Be₂⁷⁺ at a bond length of 4, lowest δu state: finding a lower bound with a short, complete proof

An electron moves around two fixed nuclei on the z axis: A, of charge 4, at z = −2, and B, of charge 4, at z = 2. Its distances are a from A and b from B. E is the lowest level with angular momentum 2 about the z axis that is odd in z. In atomic units, without the constant Coulomb energy between A and B,
  H = −∇²/2 + V, with V = −4/a − 4/b.
A large variational calculation gives a computed E, which guides the searches but is not used in the proofs. The task is to prove a lower bound without a basis set, and to find an upper bound.

Use the prolate spheroidal coordinates λ = (a + b)/4 and μ = (a − b)/4, and let p = λ² − μ², so that λ ≥ 1, −1 ≤ μ ≤ 1 and V = −4λ/p. The lowest state is unique and has no nodes beyond those that its symmetry forces, so it is χ times a function of λ and μ that is even in μ, where χ = (x + iy)²z. As ∇²χ = 0, ∇²(χf) = χΔf, where Δf = ∇²f + 2∇χ·∇f/χ. Then
  |∇λ|² = (λ² − 1)/(4p), |∇μ|² = (1 − μ²)/(4p), ∇λ·∇μ = 0, Δλ = 2λ/p − 1/(2λp), Δμ = 1/(2μp) − 2μ/p.

The local energy of φ = χ exp(−S) is
  W = Hφ/φ = V + ΔS/2 − |∇S|²/2.
For any state ψ of this form, integration by parts gives ⟨ψ|H − W|ψ⟩ = ∫|∇ψ − ψ∇φ/φ|²/2 ≥ 0, so E ≥ inf W (Barta's inequality). Here S must be finite inside the region. It may have cusps, but no kink across a surface, which would add a delta function to W. To be checked by hand, the proof must be short, so allow at most 15 terms in the numerator of W minus a constant, as one fraction in λ and μ. Limits are for ε → 0⁺. Proved bounds are rounded outwards, the window comes from the printed bounds, and its percentage is rounded up.

A beam search adds simple terms to S one at a time, within that limit, with constants sized from the variational calculation. At each step it keeps up to three forms of S, judged by their gap to the computed E and the length of the numerator, and in all it tries about 50. The steps below retrace the start of the winning form, and show in hindsight that all but the last fall short of the final bound. Each new term is compared with others that are picked afterwards, from those that do clearly worse, or from the best few of those that are too long for the search.

Start with S = αλ, for which
  W = −α/(4λp) − α²(λ² − 1)/(8p) + (α − 4)λ/p.
A search over simple configurations finds a few that bound inf W from above.
  At λ = 1, μ = 1 − ε (at B), εW tends to C₁ = 3α/8 − 2, which must not be negative.
  At λ = 1/ε + 1, μ = 0 (far away, in the midplane), W tends to W₁ = −α²/8.
So inf W ≤ W₁ + 3C₁ = −α²/8 + 9α/8 − 6 = −111/32 − (2α − 9)²/32. Whatever the coefficients, that is at most −3.4.

Some candidates for a term βf, with all the coefficients optimized (computed):
  f | terms in the numerator | best β | inf W
  μ²/(1 + μ²) | 21 | −2.1 | −2.32
  μ² | 6 | −0.83 | −1.83
  μ²/(3 + λ) | 17 | −3.1 | −1.83
  μ⁶ | 9 | −0.60 | −2.11
The winning form has f = μ², for which Δf = 3(1 − 3μ²)/(2p), so that S = αλ + βμ² and
  W = −α/(4λp) + β(1 − μ²)/(4p) + β/(2p) − α²(λ² − 1)/(8p) + (α − 4)λ/p − 2βμ²/p − β²μ²(1 − μ²)/(2p).
A search over simple configurations finds a few that bound inf W from above.
  At λ = 1, μ = 1 − ε (at B), εW tends to C₁ = 3α/8 − 3β/4 − 2, which must not be negative.
  At λ = 1/ε + 1, μ = 0 (far away, in the midplane), W tends to W₁ = −α²/8.
  At λ = 1, μ = 0.5 (between A and B, 1.0 from B), W is W₂ = −β²/8 + α + β/4 − 16/3.
So inf W ≤ 7W₁/12 + 5W₂/12 + C₁/4 = −7α²/96 − 5β²/96 + 49α/96 − β/12 − 49/18 = −10343/5760 − 7(2α − 7)²/384 − (5β + 4)²/480. Whatever the coefficients, that is at most −1.795.

Some candidates for a term γf, with all the coefficients optimized (computed):
  f | terms in the numerator | best γ | inf W
  μ⁶ | 10 | 0.028 | −1.822
  μ²/(1 + μ²) | 22 | −0.14 | −1.821
  λμ² | 11 | no gain (meaning under about 1% of what is left to gain)
  μ²/(1 + λ) | 16 | −0.59 | −1.809
  ln(λ) | 7 | 0.41 | −1.721
  μ⁴ | 8 | 0.057 | −1.819
The winning form has f = ln(λ), for which Δf = (7 − 1/λ²)/(4p), so that S = αλ + βμ² + γ ln(λ) and
  W = −γ(λ² − 1)/(8λ²p) − γ/(4λ²p) − α/(4λp) + β(1 − μ²)/(4p) + (β + 2γ)/(2p) + (α − 4)λ/p − 2βμ²/p − β²μ²(1 − μ²)/(2p) − (γ/λ + α)²(λ² − 1)/(8p).
A search over simple configurations finds a few that bound inf W from above.
  At λ = 1.5, μ = 2/3 (1.7 from B), W is W₁ = −9α²/104 − 3αγ/26 − 8β²/117 − γ²/26 + 48α/65 − 9β/65 + 59γ/130 − 216/65.
  At λ = 2, μ = 2/3 (2.7 from B), W is W₂ = −27α²/256 − 27αγ/256 − 5β²/144 − 27γ²/1024 + 135α/256 − 9β/128 + 243γ/1024 − 9/4.
  At λ = 1, μ = 0.5 (between A and B, 1.0 from B), W is W₃ = −β²/8 + α + β/4 + γ − 16/3.
So inf W ≤ 57W₁/100 + 19W₂/50 + W₃/20 = −14877α²/166400 − 17613αγ/166400 − 1367β²/23400 − 21261γ²/665600 + 558533α/832000 − 38747β/416000 + 1327433γ/3328000 − 117617/39000, which is concave. Whatever the coefficients, that is at most −1.7176.

Some candidates for a term δf, with all the coefficients optimized (computed):
  f | terms in the numerator | best δ | inf W
  μ²/(1 + μ²) | 27 | −0.12 | −1.7160
  μ⁶ | 11 | 0.025 | −1.7171
  μ⁴ | 9 | 0.052 | −1.7146
  λμ² | 12 | no gain
  μ²/λ | 13 | no gain
The winning form has f = μ⁴, for which Δf = (5μ² − 11μ⁴)/p, so that S = αλ + βμ² + γ ln(λ) + δμ⁴.
The winning form has one more term, μ⁶, which raises inf W to about −1.7138 (computed). But no short proof is found beyond this step, so stop here.
This step's optimum has α ≈ 3.48, β ≈ −0.827, γ ≈ 0.407 and δ ≈ 0.0521. To leave room to round the coefficients, aim for E ≥ −1.715. No short proof of that is found, so settle for E ≥ −1.716.

Round the coefficients to fractions one at a time, optimizing the rest again. Repeat with larger denominators, and keep the shortest proof found. With S = 3.48λ − 0.828μ² + 0.408 ln(λ) + 0.052μ⁴,
  p(V + 1.716) = 1.716λ² − 4λ − 1.716μ²
  pΔS/2 = −0.051/λ² − 0.87/λ + 0.357 + 3.48λ − 0.621 + 1.993μ² − 0.286μ⁴
  p|∇S|²/2 = 0.125(0.408/λ + 3.48)²(λ² − 1) + 0.125(1 − μ²)(0.208μ³ − 1.656μ)²
The variables separate, as p(W + 1.716) = F + G with
  F = −0.030192/λ² − 0.51504/λ + 1.849992 − 0.87496λ + 0.2022λ²
  G = −0.621 − 0.065792μ² + 0.142904μ⁴ − 0.09152μ⁶ + 0.005408μ⁸
Numerically, F is lowest near λ = 1.00, at 0.6320, and G near μ = 0.58, at −0.6304. As p > 0, it is enough to prove F ≥ 0.631 and G ≥ −0.631.
Clearing the denominators of F,
  N = 125000λ²(F − 0.631) = −3774 − 64380λ + 152374λ² − 109370λ³ + 25275λ⁴
Put λ = 1 + v, with v ≥ 0. Then
  N = 125 + 13358v − 24086v² − 8270v³ + 25275v⁴
Rounding each coefficient down gives N ≥ 5Q, where
  Q = 25 + 2660v − 4820v² − 1654v³ + 5040v⁴
    Its terms come closest to cancelling near v = 0.71, so try simple squares, including some that are small there, and choose among them by linear programming:
    = 102v(5 − 7v)² + 560v²(2 − 3v)² + 25 + 110v + 80v² + 68v³
Clearing the denominators of G,
  M = 125000(0.631 + G) = 1250 − 8224μ² + 17863μ⁴ − 11440μ⁶ + 676μ⁸
Using the symmetry, take 0 ≤ μ ≤ 1. Then
  M = 1100(1 − 3μ²)²(1 − μ²) + 120μ²(1 − μ⁴)² + 130(1 − μ²)⁵ + 20 + 6μ² + 63μ⁴ + 26μ⁸ + 10μ¹⁰
In the final forms, every term is a product of squares and of factors that are nonnegative in the allowed ranges, so W ≥ −1.716 everywhere, and E ≥ −1.716.

For an upper bound, try ψ = χP exp(−S), with S = αλ and P a polynomial. With the parameters optimized (computed), a constant polynomial gives −1.68426.
For one more term in it, seven candidates are tried. The best, and a few of those that do clearly worse, would give:
  μ²: −1.70991
  λ²μ²: −1.70644
  λμ²: −1.70894
  λ³: −1.68432
  λ²: −1.68434
Keep μ².

Take S = 26λ/7 and P = 6 + 7μ². By the variational principle E ≤ ⟨WP² + |∇P|²/2⟩/⟨P²⟩, where ⟨X⟩ is the mean of X with weight |χ|² exp(−2S). Here
  W = V + ΔS/2 − |∇S|²/2 = −(91/λ − 169 + 28λ + 169λ²)/(98p)
  P² = 36 + 84μ² + 49μ⁴
  |∇P|²/2 = 49(μ² − μ⁴)/(2p)
The volume element times |χ|² is proportional to λ²μ²(1 − μ²)²(λ² − 1)²(λ² − μ²), with μ from 0 to 1 and λ from 1 to ∞. Every integrand is then a polynomial times exp(−kλ), and the integrals Aₙ of λⁿ exp(−kλ) obey Aₙ = A₀ + nAₙ₋₁/k.
With the exact means, ⟨P²⟩ ≈ 69.14193 and ⟨WP² + |∇P|²/2⟩ ≈ −118.2223, which proves E ≤ −1.70984.

Together, −1.716 ≤ E ≤ −1.70984, a window of 0.00616. The continuum for this symmetry starts at 0, so the state is bound, and the window is at most 0.37% of its binding energy.